Bounds on ground-state correlations in the Hubbard model on the chain at n = 1

Spin-½ electrons move on an infinite one-dimensional lattice. The bonds are j–(j+1). Each site has two bonds.

  H = −Σ_bonds t T_ij + Σ_sites (U/2) q_i²,

with T_ij = Σ_σ (c†_iσ c_jσ + h.c.) and q_i = n_i − 1. Here t = 1 and U = 12. There is n = 1 electron per site, and e is the ground-state energy per site. What can be proved about ⟨q_0²⟩ and ⟨S_0·S_1⟩, with S_i the spin at i, and about other local means, in any ground state averaged over the translations and point symmetries of H?

Bounds and proved ranges are rounded outwards (lower ends down, upper ends up). Percentages and ratios come from the printed numbers.

Averaging also over spin rotations and the particle–hole symmetry changes none of the means bounded here. The state's expectation values (moments) have the given density, and obey four more kinds of constraint. Minimizing and maximizing a mean over all symmetric moments that do so is a semidefinite program, whose dual certifies the range.

Positivity: ⟨O†O⟩ ≥ 0 for every O on one bond, and for all linear combinations of the following. Operators are taken from windows: those of radius 0 to 9, counted in bonds, around the sites 0 1 2 3 4 5 hold 6, 8, 10, 12, …, 22 and 24 sites. The largest supplies c_i; b_i. That of radius 6 supplies S_i; {n_i, n_i²}; c_i c_i; c†_i c_j; c_i c_j; q_i c_j; S_i c_j; c†_i c_j c_j; S_i S_j. Here a pair i, j is a bond; b_iσ = (2n_i,−σ − 1)c_iσ. Adjoints and all spin components are included. Positivity is also imposed for all O on the sites 0 1 2 3. These involve 800 moments and give e ≥ −0.22958.

Energy: a ground state lies below every trial state. Uncorrelated sites, filled at random so as to minimize just the on-site terms, have energy 0. A Hartree–Fock state in a doubled cell (local spins up to 0.49, hardly any net spin) gives e ≤ −0.16550. Matrix-product states of bond dimension 16, 40 and 100 give e ≤ −0.22494, −0.22506 and −0.22508. So the moments' energy is held below −0.22508.

Stationarity: ⟨[H, O]⟩ = 0 for every number-conserving O. A search among O of low degree gave 13 independent equations with no new moments, raising the bound to −0.22947. An example follows. We write P_ij = c†_i↑ c†_i↓ c_j↓ c_j↑ + h.c., X_ij = Σ_σ (c†_iσ c_jσ + h.c.)(n_i,−σ − ½), Y_ij = Σ_σ (c†_iσ c_jσ + h.c.)(n_i,−σ − n_j,−σ)², S_ij = ½ c†_i σ c_j + h.c. (σ being the Pauli matrices) and R_kij = c†_k↑ c†_k↓ (c_i↓ c_j↑ + c_j↓ c_i↑) + h.c.
O = Σ_σ (n_i,−σ − ½) c†_iσ c_jσ − h.c., with i = 2, j = 1, gives after merging equivalent terms
  −1 + 2⟨q_1²⟩ − ⟨q_1 q_2⟩ + 4⟨S_1·S_2⟩ + 2⟨P_12⟩ + 6⟨Y_12⟩ + ⟨X_02⟩ − 0.5⟨q_2 T_13⟩ + 2⟨S_2·S_13⟩ + ⟨R_213⟩ = 0.
From the best trial state's unrounded means these terms are about −1.00, 0.07, 0.02, −1.69, 0.03, 2.57, 0.02, 0.02, −0.07 and 0.03, which cancel to two decimals. Without stationarity, the moments found at the lowest and highest ⟨q_0²⟩ make it −0.39 and 0.38.

Stability: the state is a ground state of H − μN for some chemical potential μ, so ⟨O†[H − μN, O]⟩ ≥ 0. This is imposed for linear combinations of one-site operators from the window of radius 6. Particle–hole symmetry allows μ = 0, so they may add or remove particles. For Hermitian O it is the sum rule ⟨[O, [H, O]]⟩ ≥ 0:
  O = q_0 gives 2⟨T_01⟩ ≥ 0.

The table has the proved ranges as constraints are added, and then as some are weakened again.
constraints | ⟨q_0²⟩ | ⟨S_0·S_1⟩ | seconds
single bonds and energy | 0.0038 to 0.2519 | −0.7471 to −0.0967 | <0.1
positivity and energy | 0.0274 to 0.0480 | −0.4338 to −0.4117 | 9
+ stationarity | 0.0343 to 0.0404 | −0.4298 to −0.4126 | 8
+ stability | 0.0343 to 0.0404 | −0.4298 to −0.4126 | 9
all four, with the mean-field ceiling −0.16550 | 0.0249 to 0.0576 | −0.4306 to −0.2350 | 9
no energy ceiling | 0.0000 to 0.0599 | −0.4306 to 0.2500 | 8
no energy ceiling and no stability | 0.0000 to 1.0000 | −0.4307 to 0.2500 | 6
For ⟨q_0²⟩, stationarity narrows the range by 70%. With no ceiling it is 9.8 times as wide, and there stability cuts 94% of the range. For ⟨S_0·S_1⟩, stationarity narrows the range by 22%. With no ceiling it is 40 times as wide.

With all constraints, the proved ranges are these, beside uncertified values.
mean | bonds apart | proved range | best trial state | mean field
⟨q_0²⟩ | 0 | 0.0343 to 0.0404 | 0.0356 | 0.0272
⟨T_01⟩ | 1 | 0.431 to 0.468 | 0.439 | 0.329
⟨T_03⟩ | 3 | −0.061 to 0.021 | −0.017 | −0.005
⟨S_0·S_1⟩ | 1 | −0.4298 to −0.4126 | −0.4217 | −0.2465
⟨S_0·S_2⟩ | 2 | 0.116 to 0.225 | 0.169 | 0.236
⟨S_0·S_3⟩ | 3 | −0.298 to −0.054 | −0.142 | −0.236
⟨S_0·S_4⟩ | 4 | −0.071 to 0.250 | 0.097 | 0.236
⟨q_0 q_1⟩ | 1 | −0.0191 to −0.0169 | −0.0174 | −0.0135
⟨q_0 q_2⟩ | 2 | −0.0024 to 0.0006 | −0.0004 | −0.0001
⟨q_0 q_3⟩ | 3 | −0.0048 to 0.0051 | −0.00003 | 0.0000
⟨q_0 q_4⟩ | 4 | −0.006 to 0.006 | 0.000 | 0.000
⟨P_01⟩ | 1 | 0.0169 to 0.0189 | 0.0174 | 0.0135
⟨P_02⟩ | 2 | −0.0022 to 0.0005 | −0.0004 | −0.0001
⟨P_03⟩ | 3 | −0.0047 to 0.0047 | 0.00003 | 0.0000

The sign of the spin correlation is antiferromagnetic for ⟨S_0·S_1⟩ and ⟨S_0·S_3⟩, and ferromagnetic for ⟨S_0·S_2⟩, and left open for ⟨S_0·S_4⟩. The ranges exclude the mean-field value of ⟨q_0²⟩, ⟨T_01⟩, ⟨S_0·S_1⟩, ⟨S_0·S_2⟩, ⟨q_0 q_1⟩ and ⟨P_01⟩. The energy itself is known to 2.0% of the 0.22508 gained over the uncorrelated sites: −0.22947 ≤ e ≤ −0.22508.